A moment bootstrap for the t–J–V model on a two-dimensional net with four-rings, 8-rings and four sites per cell at n = 1/2

Spin-½ electrons move on an infinite two-dimensional lattice with sites A, B, C and D in each cell, and the operators c are projected so that no site is doubly occupied. Each cell's bonds, with the far end's cell offset in brackets, are of two types:
  α: A–B, A–B(1,0)
  β: A–C, A–D, A–C(1,1), D–A(1,1)
Coordination numbers are 6 for A, and 2 for B, C and D.

  H = Σ_bonds [−t T_ij + V n_i n_j + J(S_i·S_j − (1/4) n_i n_j)],

with T_ij = Σ_σ (c†_iσ c_jσ + h.c.), n_i = n_i↑ + n_i↓ and S_i the spin at i. Here t = 1, V = 0.5 and J = 0.5. There are n = 1/2 electrons per site, or 2 per cell, and e is the ground-state energy per site. Which families of operators raise the lower bound on e most?

Bounds on e are rounded outwards (lower ones down, upper ones up), and a tiny safety margin can shift even round values. Gaps and percentages come from the rounded bounds.

For any operators O_a, the matrix ⟨O_a† O_b⟩ is positive semidefinite. The expectation values (moments) of a ground state averaged over the symmetries of H obey this. So the least energy of all symmetric moments that do, and that have the given density, is a lower bound, which a sum of squares certifies. Sites are named by position, so B10 is site B of cell (1,0). The equations of motion
  [c↑(A11), H] = −[c↑(D00) + c↑(B11) + c↑(C11) + c↑(D11) + c↑(B21) + c↑(C22)] + 0.375 [n(D00) + n(B11) + n(C11) + n(D11) + n(B21) + n(C22)] c↑(A11) + 0.25([S(D00) + S(B11) + S(C11) + S(D11) + S(B21) + S(C22)]·σ c(A11))↑ + 0.5 n(A11) [c↑(D00) + c↑(B11) + c↑(C11) + c↑(D11) + c↑(B21) + c↑(C22)] − (S(A11)·σ [c(D00) + c(B11) + c(C11) + c(D11) + c(B21) + c(C22)])↑,
  [c↑(B10), H] = −[c↑(A00) + c↑(A10)] + 0.375 [n(A00) + n(A10)] c↑(B10) + 0.25([S(A00) + S(A10)]·σ c(B10))↑ + 0.5 n(B10) [c↑(A00) + c↑(A10)] − (S(B10)·σ [c(A00) + c(A10)])↑,
  [c↑(C11), H] = −[c↑(A00) + c↑(A11)] + 0.375 [n(A00) + n(A11)] c↑(C11) + 0.25([S(A00) + S(A11)]·σ c(C11))↑ + 0.5 n(C11) [c↑(A00) + c↑(A11)] − (S(C11)·σ [c(A00) + c(A11)])↑
suggest which O to try, with σ the Pauli matrices.

Positive density matrices on single bonds, kept throughout, give e ≥ −1.5001. At that optimum the amplitudes g = ⟨c†_i↑ c_j↑⟩ around site A have Σg² = 6 × 0.250² ≈ 0.375, above Pauli's limit ⟨n↑⟩(1 − ⟨n↑⟩) = 0.250 × 0.750 ≈ 0.188. Operators are taken from windows: those of radius 0 to 3, counted in bonds, around the site B00 hold 1, 3, 13 and 19 sites. Taking as O every c_i and c†_i in the largest window gives −0.8840. That optimum has Σg² = 2 × 0.119² + 4 × 0.162² ≈ 0.133. The site is empty, spin up or spin down with probabilities 0.389, 0.3055 and 0.3055, and Cauchy–Schwarz limits Σg² to 0.389 × 0.3055 ≈ 0.119, so no state has these moments. With windows of radius 0, 1, 2 and 3 this bound is −1.5001, −1.5001, −0.8865 and −0.8840.

Upper bounds come from trial states. Uncorrelated sites, filled at random, have energy 9/64. A Fermi sea with one fixed spin direction on each site in a tripled cell (a net spin of 0.25 per site, densities that differ by up to 0.67 on equivalent sites) gives e ≤ −0.4496. Separate strips holding 11/12 of the bonds, in matrix-product states of bond dimension 120, give e ≤ −0.5893. A gap is the distance from a lower bound to −0.5893, relative to the energy 9/64 + 0.5893 ≈ 0.7299 gained over the uncorrelated sites.

Each round now tries every remaining family and keeps the best. One-site operators fill the window of radius 3, and the others that of radius 2, which has 12 bonds. Here a pair i, j is a bond; a triple i, j, k is any three connected sites; l is two bonds from i; ñ_i = n_i − 2/3. Adjoints and all spin components are included. The 5-site ρ is the density matrix of the sites A00 B00 D00 A11 C11. A ground state also has ⟨[H, O]⟩ = 0, which is tried for number-conserving O of low degree whose equation needs no new moments. Each entry is the rise of the rounded lower bound, in percent of the distance 0.2947 from −0.8840 to the upper bound, and 0 stands for anything under 0.05.
family | new moments at first | round 1 | round 2 | round 3 | round 4
{n_i, S_i, c†_i c_j} | 154 | 12.6 | 18.6 | 0 | 0
c_i c_j | 28 | 0 | 2.1 | 0 | 0
ñ_i c_j | 94 | 45.4 | 21.5 | kept | kept
S_i c_j | 127 | 51.4 | kept | kept | kept
c_i c_j c_k | 385 | 0 | 0 | 0.1 | 0
c†_i c_l | 205 | 0 | 0 | 0 | 0
S_i c_l | 445 | 0.2 | 0.7 | 3.9 | kept
5-site ρ | 308 | 15.8 | 6.3 | 2.0 | 0.4
⟨[H, O]⟩ = 0 | 0 | no equations | no equations | 0 | 0
Once ñ_i c_j is in, the gain from S_i c_l grows from 0.7% to 3.9%. Most of what {n_i, S_i, c†_i c_j} offered in round 2 is also supplied by ñ_i c_j.

In the ladder each row adds to those above it. The last columns are some uncertified means at one optimum. Sums and limits use their unrounded values.
added | moments | largest matrix | seconds for this solve alone | lower bound | gap | T_ij on α | S_i·S_j on α | n_i n_j on α | T_ij on β | n_i n_j on β | Σg² | its Cauchy–Schwarz limit
bonds only | 9 | 2 | <0.1 | −1.5001 | 125% | 1.000 | 0.000 | 0.000 | 1.000 | 0.000 | 0.375 | 0.125
c_i | 36 | 19 | <0.1 | −0.8840 | 40% | 0.476 | −0.274 | 0.365 | 0.646 | 0.078 | 0.133 | 0.119
S_i c_j | 163 | 43 | 0.2 | −0.7325 | 20% | 0.462 | −0.047 | 0.062 | 0.501 | 0.074 | 0.090 | 0.125
ñ_i c_j | 302 | 67 | 0.5 | −0.6690 | 11% | 0.429 | −0.093 | 0.219 | 0.490 | 0.161 | 0.083 | 0.125
S_i c_l | 1055 | 129 | 6 | −0.6574 | 9.3% | 0.446 | −0.055 | 0.207 | 0.493 | 0.174 | 0.086 | 0.125
5-site ρ | 1315 | 129 | 6 | −0.6563 | 9.2% | 0.462 | −0.057 | 0.191 | 0.487 | 0.190 | 0.086 | 0.125
all the others at once | 2009 | 129 | 12 | −0.6559 | 9.1% | 0.465 | −0.057 | 0.187 | 0.485 | 0.192 | 0.086 | 0.125

From the bound −0.6563 after round 4, leaving out c_i costs 0.1325; ñ_i c_j costs 0.0482; S_i c_j costs 0.0341; S_i c_l costs 0.0067; 5-site ρ costs 0.0011.

The gap 0.0666 of the best bound splits among the terms of H by the difference of their uncertified means:
term | coefficient per site | mean in the bound | in the best trial state | part of the gap
T_ij on α bonds | −0.5 | 0.4651 | 0.3728 | 0.0462
S_i·S_j on α bonds | 0.25 | −0.0572 | −0.0459 | 0.0028
n_i n_j on α bonds | 0.1875 | 0.1873 | 0.1983 | 0.0021
T_ij on β bonds | −1 | 0.4853 | 0.4720 | 0.0133
S_i·S_j on β bonds | 0.5 | −0.0617 | −0.0539 | 0.0039
n_i n_j on β bonds | 0.375 | 0.1921 | 0.1876 | −0.0017

Result: −0.6559 ≤ e ≤ −0.5893, a gap of 9.1%. The best mean-field energy found, −0.4496, is too high by 0.1397 to 0.2063.